A two-dimensional exciton with Rashba coupling in both bands

In effective atomic units, H = ½p² + ½(σ_xp_y − σ_yp_x) + 0.4(τ_xp_y − τ_yp_x) − 1/r describes the relative motion at zero total momentum, with Pauli matrices σ and τ for the two carriers and no exchange. Enclose E, the second level with J_z = L_z + (σ_z + τ_z)/2 = 0 and even parity under x → −x combined with σ_xτ_x, in the 2D continuum.

Bounds are rounded outwards (lower ones down, upper ones up), and each ε up to which W ≥ 0 is proved is rounded down. Gaps and percentages come from the printed numbers.

The mirror parity makes the two helicities equal, so the couplings add. Without the attraction, H₀ has in this sector the lowest band ½p² − √((0.9p_y)² + (0.9p_x)²). Its minimum is at |p| = 0.9, where the energy is E₀ = −0.9²/2 = −0.405. Below, a label (m, spin) stands for its normalized projection on the mirror sector, so that m = 0 with ↑↓ has the spinor (|↑↓⟩ + |↓↑⟩)/√2.

Giving 0.21p² to the attraction puts its second level in this sector, n = 3/2, at −(2/9)/0.42. Then the band of H₀ − 0.21p² starts at −0.9²/1.16 = −81/116. Together, E ≥ −1.2274.

To prove E ≥ ε, show that H − ε has at most one negative eigenvalue. For a share t of the kinetic energy, write H − ε = [t(p² + λ²)/2 − 1/r] + W. The bracket is diagonal in the Sturmians, which are Coulomb functions with the common exponent λ and ⟨1/r⟩ = 1. Its entries are tλn − 1, with n = radial nodes + |m| + ½, so only the first few are negative. If W ≥ 0, then W ≥ WP(PWP)⁻¹PW for any projector P (Aronszajn), and with P on a few Sturmians that leaves a finite matrix.

Now P takes all Sturmians with n ≤ N. The upper bound is Rayleigh–Ritz's in the same shells, with its own λ, and both are checked in interval arithmetic.
N | functions | λ | t | lower | upper | gap/binding | seconds, given λ
3/2 | 3 | 1.4 | 0.35 | −0.97 | −0.22 | 2.2 | 0.008
5/2 | 5 | 1.3 | 0.3 | −0.85 | −0.62 | 0.68 | 0.007
9/2 | 9 | 1.3 | 0.25 | −0.756 | −0.729 | 0.080 | 0.008
13/2 | 13 | 1.3 | 0.244 | −0.74280 | −0.7407 | 0.0062 | 0.009
19/2 | 19 | 1.3 | 0.243 | −0.741837 | −0.741800 | 1.1e-4 | 0.01
27/2 | 27 | 1.3 | 0.24 | −0.74182186 | −0.74182173 | 3.9e-7 | 0.008
The binding energy obeys 0.33682173 ≤ E₀ − E ≤ 0.33682186, and relative gaps use its lower end. The earlier lower bound falls short of the best upper one by 144% (shared kinetic energy).

At N = 19/2 and λ = 1.3, a small t leaves more Sturmians with tλn < 1, and a large t makes W ≥ 0 fail sooner:
t | 1/(tλ) | W ≥ 0 is proved up to ε = | lower
0.02 | 38.5 | −0.4302 | none found
0.06 | 12.8 | −0.4816 | none found
0.1 | 7.69 | −0.5345 | −0.74214
0.243 | 3.17 | −0.7404 | −0.741837
0.48 | 1.60 | −1.1845 | −1.185

The best Ritz function's moments (uncertified) are ⟨1/r⟩ ≈ 0.577, ⟨r⟩ ≈ 2.39, ⟨σ_xp_y − σ_yp_x⟩ ≈ −1.01, ⟨τ_xp_y − τ_yp_x⟩ ≈ −1.01 and ⟨σ·τ⟩ ≈ 1.00. The weights of abs(m) = 0 and 1 are 0.5599 and 0.4401.

Other levels, bounded the same way:
sector | level | lower | upper | level − E ≥ | ≤
J_z = 0, odd mirror parity | 1 | −2.00999 | −2.00998 | −1.26817 | −1.26815
J_z = 1 | 1 | −2.43237 | −2.43235 | −1.69055 | −1.69052
J_z = 2 | 1 | −0.84867 | −0.84866 | −0.10685 | −0.10683
J_z = 0, even mirror parity | 1 | −2.72764 | −2.72762 | −1.98582 | −1.98579

Varying a factor on the coupling:
factor | E₀ | binding at least | at most
0.3 | −0.03645 | 0.24929 | 0.24930
0.7 | −0.1985 | 0.30393 | 0.30395
1 | −0.405 | 0.33682 | 0.33683
1.4 | −0.7938 | 0.36994 | 0.36995